Positive kernels for the spin-1 chain with XX couplings (1/2)^(r − 1), short-range Ising bonds and single-ion anisotropy

Each site n ∈ ℤ has a spin Sₙ of length 1 (ħ = 1), and

H = Σₙ Σᵣ J(r) (SˣₙSˣₙ₊ᵣ + SʸₙSʸₙ₊ᵣ) + Σₙ [SᶻₙSᶻₙ₊₁ + 0.5 (Sᶻₙ)²],

with J(r) = (1/2)^(r − 1) for every r ≥ 1. Bound the ground-state energy per site, e, with no cut-off on the range.

Bounds are rounded outwards (lower ones down, upper ones up), and each term of a lower bound is rounded down. Gaps and percentages come from the printed numbers.

For a block of ℓ adjacent spins with total spin T, let Q(ℓ) = (Tˣ)² + (Tʸ)² ≥ 0. Summed over positions, it holds each pair at distance r < ℓ with weight 2(ℓ − r), and each [(Sˣₙ)² + (Sʸₙ)²] with weight ℓ. Since J = 1, 1/2, 1/4, 1/8, 1/16, 1/32, … is convex, the numbers a(ℓ) = [J(ℓ − 1) − 2J(ℓ) + J(ℓ + 1)]/2 are positive: a(4) = 1/32, a(5) = 1/64, a(6) = 1/128, a(7) = 1/256, …. Per site, the sum of a(ℓ)Q(ℓ) over ℓ ≥ 4 is ½G(0) [(Sˣₙ)² + (Sʸₙ)²] + Σᵣ G(r) [SˣₙSˣₙ₊ᵣ + SʸₙSʸₙ₊ᵣ], where G equals J for r ≥ 3 and continues inwards along a straight line, G(2) = 3/8, G(1) = 1/2 and G(0) = 5/8. G is called a positive kernel because this operator is nonnegative.

Taking that operator out of H leaves J − G = 1/2 at r = 1 and 1/8 at r = 2, the short-range terms, and the self-energy −(5/16) [(Sˣₙ)² + (Sʸₙ)²]. This is the sum of the translates of

K = (1/4) (Sˣ₁Sˣ₂ + Sʸ₁Sʸ₂ + Sˣ₂Sˣ₃ + Sʸ₂Sʸ₃) + (1/8) (Sˣ₁Sˣ₃ + Sʸ₁Sʸ₃) + (1/2) (Sᶻ₁Sᶻ₂ + Sᶻ₂Sᶻ₃) + (1/6) [(Sᶻ₁)² + (Sᶻ₂)² + (Sᶻ₃)²] − (5/48) [(Sˣ₁)² + (Sʸ₁)² + (Sˣ₂)² + (Sʸ₂)² + (Sˣ₃)² + (Sʸ₃)²],

and so at least K's lowest level per site. The sectors of K begin at −1.05911 for total Sᶻ = 0 (7 states), −1.025 for ±1 (6), −0.243 for ±2 (3) and 1.1875 for ±3 (1). The lowest is a root of 1152λ³ + 1344λ² − 34λ − 175. So e ≥ −1.0592.

A matrix-product state of bond dimension 24, with blocks of over 49 spins bounded piecewise by Cauchy–Schwarz, gives e ≤ −0.904. It has ⟨Q(4)⟩ = 1.05, ⟨Q(5)⟩ = 1.19, ⟨Q(6)⟩ = 1.12, ⟨Q(7)⟩ = 1.20 and ⟨Q(12)⟩ = 1.25. Its Σ a(ℓ)⟨Q(ℓ)⟩ over 4 ≤ ℓ ≤ 49 is 0.0694, which is 45% of the gap from −0.904 down to −1.0592.

Using only blocks with ℓ ≥ 6 gives G(0), …, G(4) ≈ 0.2188, 0.1875, 0.15625, 0.1250, 0.0938, so J − G ≈ 0.8125, 0.3438, 0.1250, 0.0312. Sharing each remaining term unevenly among its copies on five spins gives

K = 0.11 (Sˣ₁Sˣ₂ + Sʸ₁Sʸ₂) + 0.29625 (Sˣ₂Sˣ₃ + Sʸ₂Sʸ₃) + 0.29625 (Sˣ₃Sˣ₄ + Sʸ₃Sʸ₄) + 0.11 (Sˣ₄Sˣ₅ + Sʸ₄Sʸ₅) + 0.07 (Sˣ₁Sˣ₃ + Sʸ₁Sʸ₃) + 0.2038 (Sˣ₂Sˣ₄ + Sʸ₂Sʸ₄) + 0.07 (Sˣ₃Sˣ₅ + Sʸ₃Sʸ₅) + 0.0625 (Sˣ₁Sˣ₄ + Sʸ₁Sʸ₄) + 0.0625 (Sˣ₂Sˣ₅ + Sʸ₂Sʸ₅) + 0.0312 (Sˣ₁Sˣ₅ + Sʸ₁Sʸ₅) + 0.23 Sᶻ₁Sᶻ₂ + 0.27 Sᶻ₂Sᶻ₃ + 0.27 Sᶻ₃Sᶻ₄ + 0.23 Sᶻ₄Sᶻ₅ + 0.09 (Sᶻ₁)² + 0.1 (Sᶻ₂)² + 0.12 (Sᶻ₃)² + 0.1 (Sᶻ₄)² + 0.09 (Sᶻ₅)² − 0.02 [(Sˣ₁)² + (Sʸ₁)²] − 0.02 [(Sˣ₂)² + (Sʸ₂)²] − 0.0294 [(Sˣ₃)² + (Sʸ₃)²] − 0.02 [(Sˣ₄)² + (Sʸ₄)²] − 0.02 [(Sˣ₅)² + (Sʸ₅)²].

The lowest sectors of K begin at −0.9453 for total Sᶻ = 0, −0.9460 for ±1, −0.641 for ±2 and −0.252 for ±3. So e ≥ −0.9460 − 0.0003 (rounding of the couplings) = −0.9463.

Below, couplings that fit in a cluster are bounded by minimizing over density matrices with equal left and right marginals. The longer ones are each set to their least value, about −1.414 J(r), or absorbed in a kernel that equals J at those distances. It is the straight line, or an optimized one that may hold any squares of weighted sums of 25 adjacent spins. A gap is the distance to −0.904 as a fraction of that bound's depth below the infinite-temperature energy of 1/3.

spins | ΣJ beyond the cluster | bond by bond | gap | straight line | gap | optimized | gap | its time
3 | 0.50 | −1.708 | 65% | −1.035 | 11% | −0.999 | 7.7% | 0.07 s
4 | 0.25 | −1.456 | 45% | −1.025 | 9.8% | −0.993 | 7.2% | 0.1 s
5 | 0.13 | −1.108 | 16% | −0.945 | 3.3% | −0.936 | 2.6% | 0.3 s

Altogether −0.936 ≤ e ≤ −0.904. The lower bound comes from the table's optimized entry for five spins, by a separate certificate that is not printed. On five spins the optimized kernel leaves a gap of 0.032, 6.4 times smaller than the 0.204 from bounding far bonds one by one. The kernels there, and the uncertified means of SˣₙSˣₙ₊ᵣ + SʸₙSʸₙ₊ᵣ, are:

r | J | straight-line G | optimized G | mean with the optimized G | in the trial state
0 | – | 0.219 | 0.216 | – | –
1 | 1.0 | 0.188 | 0.200 | −0.876 | −0.891
2 | 0.50 | 0.156 | 0.170 | 0.424 | 0.389
3 | 0.25 | 0.125 | 0.136 | −0.380 | −0.244
4 | 0.13 | 0.094 | 0.099 | 0.362 | 0.150